The mean square radius and kinetic energy of an electron screened by a frozen 1s cloud, for l = 1

One particle moves in the 3D continuum with H = −½∇² + V, where V = −3/r + (−1/r − 4) exp(−8r). Its lowest state with angular momentum l = 1 is ψ, with energy E₀. Enclose the mean square radius ⟨r²⟩ and the kinetic energy ⟨T⟩, using trial functions that are r exp(−κr) times a polynomial of n terms. Bounds are rounded outwards. Widths are taken from the printed bounds; other table entries, intermediate steps and diagnostics use unrounded values.

The bound τ is rounded up, except where it multiplies another number. The table's energies E and the margin after “within” are rounded up too.

The cloud's potential is positive, so V ≥ −4/r, and the second l = 1 level is at least that Coulomb problem's, β = −8/9.

Take the radial trial function φ = g = r exp(−8r/5). Averages over the density g²r² are [rᵏ exp(−μr)] = (131072/9375)(k + 4)!/(16/5 + μ)^(k + 5). Hφ = hg, with h = 1/(5r) − 32/25 + (−1/r − 4) exp(−8r). So E = [h] = 4/25 − 32/25 − 64/12005 − 128/16807 = −476036/420175 ≈ −1.1329, and [h²] ≈ 1.29053, which before rounding leaves the variance σ² ≈ 0.0069643. By Temple and Eckart, φ's angle to ψ has tan θ ≤ τ = σ/(β − E) = 0.083453/0.24406 ≈ 0.34194.

A small angle alone does not bound an unbounded A. But expanding ⟨ψ|A|φ⟩ about either state shows that their means differ by at most τ(Δ + Δ_ψ), where Δ and Δ_ψ are the standard deviations of A in φ and ψ. For A = r², φ has ⟨A⟩ = 375/128 ≈ 2.930 and ⟨A²⟩ = 65625/4096, so Δ = 2.727. The gap limits ψ's spread: Aψ's excited part has the energy ½⟨A′²⟩, so Δ_ψ² ≤ ⟨A′²⟩/(2(β − E)) = 8.195⟨r²⟩. The unknown X = ⟨r²⟩ then obeys X ≤ 3.862 + 0.9788√X, so X ≤ 6.324. From below, A ≥ 0 is enough (Weinhold): ⟨A⟩ ≥ ⟨ψ|A|φ⟩²/2.930 ≥ (2.930 − 0.3419×2.727)²/(2.930(1 + τ²)) ≈ 1.218.

Take A = T. For l = 1, the kinetic energy T obeys T/2 − 4/r ≥ −4, so T ≤ 2(H + 4). The error δ = φ − ψ cos θ has ‖δ‖² ≤ τ²/(1 + τ²) = 0.105 and, by Temple, ⟨δ|H − E₀|δ⟩ = E − E₀ ≤ σ²/(β − E) = 0.02854. So ⟨δ|T|δ⟩ ≤ 2(0.0285 + 0.105×2.867) ≈ 0.66. In φ, ⟨A⟩ = 32/25 = 1.28, and since √⟨A⟩ is a norm, cos θ √⟨A⟩ in ψ is within 0.811 of 1.131. That gives [0.10, 4.22].

Each row takes the round κ with the least τ, in a range set by a numerical estimate of ⟨r⟩, with round coefficients up to n = 2 and Ritz vectors beyond, all evaluated in exact rationals. The times leave out the search:
n | κ | ms | E | σ | τ | ⟨r²⟩ in φ | in ψ | ⟨T⟩ in φ | in ψ
1 | 8/5 | 0.5 | −1.13294 | 0.0835 | 0.342 | 2.930 | [1.21, 6.33] | 1.280 | [0.10, 4.22]
2 | 8/5 | 1 | −1.13514 | 0.0777 | 0.316 | 3.103 | [1.40, 6.27] | 1.207 | [0.11, 3.78]
3 | 2 | 2 | −1.13550 | 0.0334 | 0.136 | 3.188 | [2.41, 4.39] | 1.173 | [0.55, 2.05]
4 | no smaller τ found | – | – | – | – | – | – | – | –
6 | 9/4 | 6 | −1.13579 | 0.0157 | 0.0636 | 3.252 | [2.86, 3.80] | 1.166 | [0.84, 1.54]
8 | 7/3 | 8 | −1.13579 | 0.00299 | 0.0122 | 3.253 | [3.17, 3.36] | 1.166 | [1.10, 1.24]
12 | 3 | 17 | −1.13579 | 0.000283 | 0.00115 | 3.253 | [3.246, 3.263] | 1.166 | [1.160, 1.173]

The last intervals are 0.52% and 1.1% of their middles wide. Finite differences (uncertified) give ⟨r²⟩ = 3.253 and ⟨T⟩ = 1.166, and the rest of the spectrum from −0.504, so β keeps 39% of the gap. The worked φ's true tan θ is 0.057, against 0.35. For ⟨r²⟩, the true Δ_ψ is 3.05, against the last row's bound of 5.15.